Replacing the long-range repulsion in an 11-dot piece of the triangular lattice by a short-range lower bound

The dots, with one orbital each, lie on a triangular grid:

               1
 2   3   4   5   6
   7       8
     9  10  11

The 15 nearest-neighbour bonds are 2–3–4–5–6, 9–10–11, 1–5, 1–6, 2–7, 3–7, 4–8, 5–8, 7–9, 8–10 and 8–11. The Hamiltonian is H = −t Σ hᵢⱼ + U Σ nᵢ↑nᵢ↓ + Σ Vᵢⱼnᵢnⱼ, where hᵢⱼ = Σσ (c†ᵢσ cⱼσ + h.c.) hops along a bond. Here t = 1 and U = 12, so energies are in units of t. The last sum has each pair of dots once. At r spacings apart, Vᵢⱼ is 6/r rounded to 0.01.

E₀ is the lowest energy of this finite extended Hubbard model with four electrons. How much of the repulsion can a short-range model keep, while staying below it as an operator?

Bounds are rounded outwards (lower ones down, upper ones up), and the uniform repulsion W is rounded down. Errors come from the printed numbers.

Up to one-body terms the repulsion is ½Σᵢⱼ Vᵢⱼnᵢnⱼ, with Vᵢᵢ = U. Some of its rows are:
dot 1: 12.00, 1.66, 2.27, 3.46, 6.00, 6.00, 1.73, 3.00, 1.66, 2.00, 2.27
dot 2: 1.66, 12.00, 6.00, 3.00, 2.00, 1.50, 6.00, 2.27, 3.00, 2.27, 1.73
dot 3: 2.27, 6.00, 12.00, 6.00, 3.00, 2.00, 6.00, 3.46, 3.46, 3.00, 2.27
dot 4: 3.46, 3.00, 6.00, 12.00, 6.00, 3.00, 3.46, 6.00, 3.00, 3.46, 3.00
dot 5: 6.00, 2.00, 3.00, 6.00, 12.00, 6.00, 2.27, 6.00, 2.27, 3.00, 3.46
dot 6: 6.00, 1.50, 2.00, 3.00, 6.00, 12.00, 1.66, 3.46, 1.73, 2.27, 3.00

Put xᵢ = nᵢ − ρᵢ, with ρ = (0.52, 0.7, 0.24, 0.1, 0.17, 0.38, 0.26, 0.24, 0.6, 0.24, 0.55) rounded from the density of H's numerical ground state and adjusted so that Σxᵢ = 0; all eigenvalues below are on such neutral vectors. If V − W is positive semidefinite on them, dropping ½x·(V − W)x can only lower the energy. This is Onsager's argument, and it leaves the repulsion W and a one-body potential. The simpler model's ground state, tried in the full H, also gives an upper bound. A uniform on-site W can be as large as V's least eigenvalue, 3.909, whose charge pattern is (0.05, −0.004, 0.41, −0.42, 0.003, −0.05, −0.40, 0.41, 0.40, −0.41, 0.004). With W = 3.9, the dropped term's mean in H's numerical ground state is spread over V's eigenvectors as follows.

eigenvalue v | ⟨x²⟩ along it | ½(v − 3.9)⟨x²⟩
3.909 | 0.2744 | 0.001
4.162 | 0.2100 | 0.028
4.617 | 0.3178 | 0.114
5.518 | 0.3243 | 0.262
5.917 | 0.3790 | 0.382
6.176 | 0.2895 | 0.329
8.634 | 0.2059 | 0.487
11.041 | 0.1214 | 0.433
15.248 | 0.0751 | 0.426
19.280 | 0.0341 | 0.262

A small semidefinite program then chooses, for each of three ranges, a W that is positive semidefinite on neutral vectors and makes that mean nearly least, and V − W ⪰ 0 is checked exactly after rounding. The longest-ranged W is not shown. The table has each entry where some W isn't 0.

dot or pair | V | W on-site | W up to one bond
1 | 12.00 | 6.10 | 9.84
2 | 12.00 | 6.35 | 9.17
3 | 12.00 | 4.09 | 7.87
4 | 12.00 | 3.12 | 6.42
5 | 12.00 | 3.76 | 7.89
6 | 12.00 | 5.39 | 9.28
7 | 12.00 | 3.50 | 7.65
8 | 12.00 | 3.78 | 6.51
9 | 12.00 | 4.99 | 7.52
10 | 12.00 | 2.95 | 7.78
11 | 12.00 | 6.29 | 7.78
1–5 | 6.00 | 0 | 3.09
1–6 | 6.00 | 0 | 3.87
2–3 | 6.00 | 0 | 2.88
2–7 | 6.00 | 0 | 2.79
3–4 | 6.00 | 0 | 1.90
3–7 | 6.00 | 0 | 2.23
4–5 | 6.00 | 0 | 1.72
4–8 | 6.00 | 0 | 1.66
5–6 | 6.00 | 0 | 2.84
5–8 | 6.00 | 0 | 1.56
7–9 | 6.00 | 0 | 1.93
8–10 | 6.00 | 0 | 1.76
8–11 | 6.00 | 0 | 1.50
9–10 | 6.00 | 0 | 2.10
10–11 | 6.00 | 0 | 2.38

Each interacting model's energy is certified by Cholesky factorization in every spin sector, in about 0.8 s. The best determinant found, which breaks spin symmetry with |n↑ − n↓| up to 0.76, gives 9.330, which is 0.278 above the last row's upper bound. Errors are measured from that bound, as shares of this correlation energy.

W | largest eigenvalue of V − W | dropped term's mean in H's state | Σ⟨nᵢ↑nᵢ↓⟩ in the simpler model | E₀ ≥ | E₀ ≤ | lower bound's error
none (Hartree) | 19.28 | 7.077 | 0.66 | −2.938 | 20.078 | 4313%
uniform on-site | 15.38 | 2.724 | 0.17 | 4.561 | 12.120 | 1615%
on-site | 14.51 | 1.740 | 0.12 | 5.873 | 11.529 | 1144%
up to one bond | 5.52 | 0.556 | 0.05 | 8.328 | 9.286 | 260%
up to two bonds | 3.59 | 0.185 | 0.04 | 8.849 | 9.072 | 73%
all of V | 0.00 | 0.000 | 0.03 | 9.051 | 9.052 | –

A lower bound loses the dropped mean plus whatever the simpler model gains by relaxing: in the row “on-site”, 1.740 + 1.439 = 3.179. Cutting V off in the fluctuations x, while keeping the one-body potential, isn't safe. Taking U alone or U and the bonds' Vᵢⱼ as W leaves least eigenvalues of −8.09 and −8.74 in V − W, and gives energies of about 14.110 and 9.098, both above E₀.